Free energy of a spin-1 Heisenberg cluster of six sites

Quantum spins a, b, c, d, e, f of size 1 have H = ΣJ S·S′ = a·f + b·f + c·f + d·f + e·f + 2 d·e. With ħ and Boltzmann's constant 1, bound F = −T ln Z at T = 3.

Bounds are rounded outwards (lower ones down, upper ones up), and the gaps between them come from the printed numbers.

There are 3⁶ = 729 states. With X = S(S + 1) = 2, the means mₙ of Hⁿ over them are m₁ = 0, m₂ = ΣJ²XX′/3 = (5×2² + 4×2²)/3 = 12 and, with one triangle, def, m₃ = (2/3)ΣΠ(JX) − ΣJ³XX′/6 = (2/3)(16) − 52/6 = 2. Exact integer traces give the next ones as 2968/9, −70/9, 35656/3, −64022/9.

Adding angular momenta, f·(a + b + c + d + e) ≥ −6 and 2 d·e ≥ −4, so H ≥ −10. Parallel spins give the ceiling 7.

Z/729 is the mean over the spectrum of φ(x) = exp(−(1/3)x), whose derivatives alternate in sign. A Gauss, Radau or Lobatto rule replaces the spectrum by a few weighted nodes with the same first K moments. It fixes none, one or both of those two ends as nodes, and the others are the roots of an orthogonal polynomial. By Hermite's remainder it overestimates Z if it has a node at −10, and otherwise underestimates it.
K = 2: Radau gives (3/28) φ(−10) + (25/28) φ(6/5) ≈ 3.003 + 0.599, so F ≥ −23.620.
   Radau gives (49/61) φ(−12/7) + (12/61) φ(7) ≈ 1.4224 + 0.0191, so F ≤ −20.872.
K = 3: Lobatto gives (215/4607) φ(−10) + 0.8108 φ(−19/29) + (269/1887) φ(7) ≈ 1.308 + 1.009 + 0.014, so F ≥ −22.314.
   Gauss, from the roots of 6x² − x − 72, gives 0.51202 φ((1 − √1729)/12) + 0.4880 φ((1 + √1729)/12) ≈ 1.5807 + 0.1495, so F ≤ −21.419.
K = 4: Radau, from the roots of 2421x² − 4576x − 24045, gives 0.018979 φ(−10) + 0.60256 φ(−2.345) + 0.37846 φ(4.235) ≈ 0.532 + 1.317 + 0.092, so F ≥ −21.765.
   Radau, from the roots of 1935x² + 5519x − 13206, gives 0.33667 φ(−4.4024) + 0.5800 φ(1.550) + 0.08328 φ(7) ≈ 1.4606 + 0.3460 + 0.0081, so F ≤ −21.562.
K = 5: Lobatto, from the roots of 70371x² + 75051x − 562598, gives 0.009574 φ(−10) + 0.44066 φ(−3.4106) + 0.4832 φ(2.344) + 0.06657 φ(7) ≈ 0.2684 + 1.3735 + 0.2212 + 0.0065, so F ≥ −21.653.
   Gauss, from the roots of x³ + 0.467745x² − 27.5594x − 7.61294, gives 0.198249 φ(−5.35164) + 0.5659 φ(−0.2757) + 0.2359 φ(5.160) ≈ 1.1802 + 0.6204 + 0.0422, so F ≤ −21.608.
K = 6: Radau, from the roots of x³ − 1.49246x² − 23.8544x + 11.8555, gives 0.0045102 φ(−10) + 0.28404 φ(−4.4568) + 0.51758 φ(0.4870) + 0.19387 φ(5.462) ≈ 0.1264 + 1.2548 + 0.4400 + 0.0314, so F ≥ −21.625.
   Radau, from the roots of x³ + 3.71332x² − 18.3024x − 29.7634, gives 0.13047 φ(−5.9489) + 0.50486 φ(−1.3827) + 0.3189 φ(3.618) + 0.04576 φ(7) ≈ 0.9478 + 0.8005 + 0.0955 + 0.0044, so F ≤ −21.617.

Twenty traces took 0.3 s. Gaps are relative to −T ln 729 − F, which is 1.84 at the last row's midpoint.
K | F ≥ | F ≤ | gap
6 | −21.6249 | −21.6175 | 0.40%
7 | −21.6209 | −21.6196 | 0.071%
8 | −21.62008 | −21.61990 | 0.0098%
9 | −21.619963 | −21.619943 | 0.0011%
10 | −21.6199526 | −21.6199501 | 0.00014%
11 | −21.61995102 | −21.61995076 | 1.4×10⁻⁵%
For the lower bound at K = 6, the bond-by-bond floor −14 gives −21.6312, and the floor −8.01 from a certified diagonalization gives −21.6223.

The susceptibility has χT = tr M²e^(−H/T)/Z, with M = ΣSᶻ. The same rules bound that trace, on the spectrum weighted by M², and it is divided by the opposite bound on Z. The mean of M² over all states is ΣX/3 = 4, that of M²H is (2/9)ΣJXX′ = 56/9, and higher powers of H give 1636/27, 616/3, 51476/27, 204328/27. With K = 12:
T | F ≥ | F ≤ | χT ≥ | χT ≤
12 | −79.596 | −79.595 | 3.527 | 3.528
6 | −40.524 | −40.523 | 3.147 | 3.148
3 | −21.620 | −21.619 | 2.631 | 2.632
3/2 | −13.099 | −13.098 | 2.198 | 2.199
3/4 | −9.80 | −9.77 | 2.05 | 2.15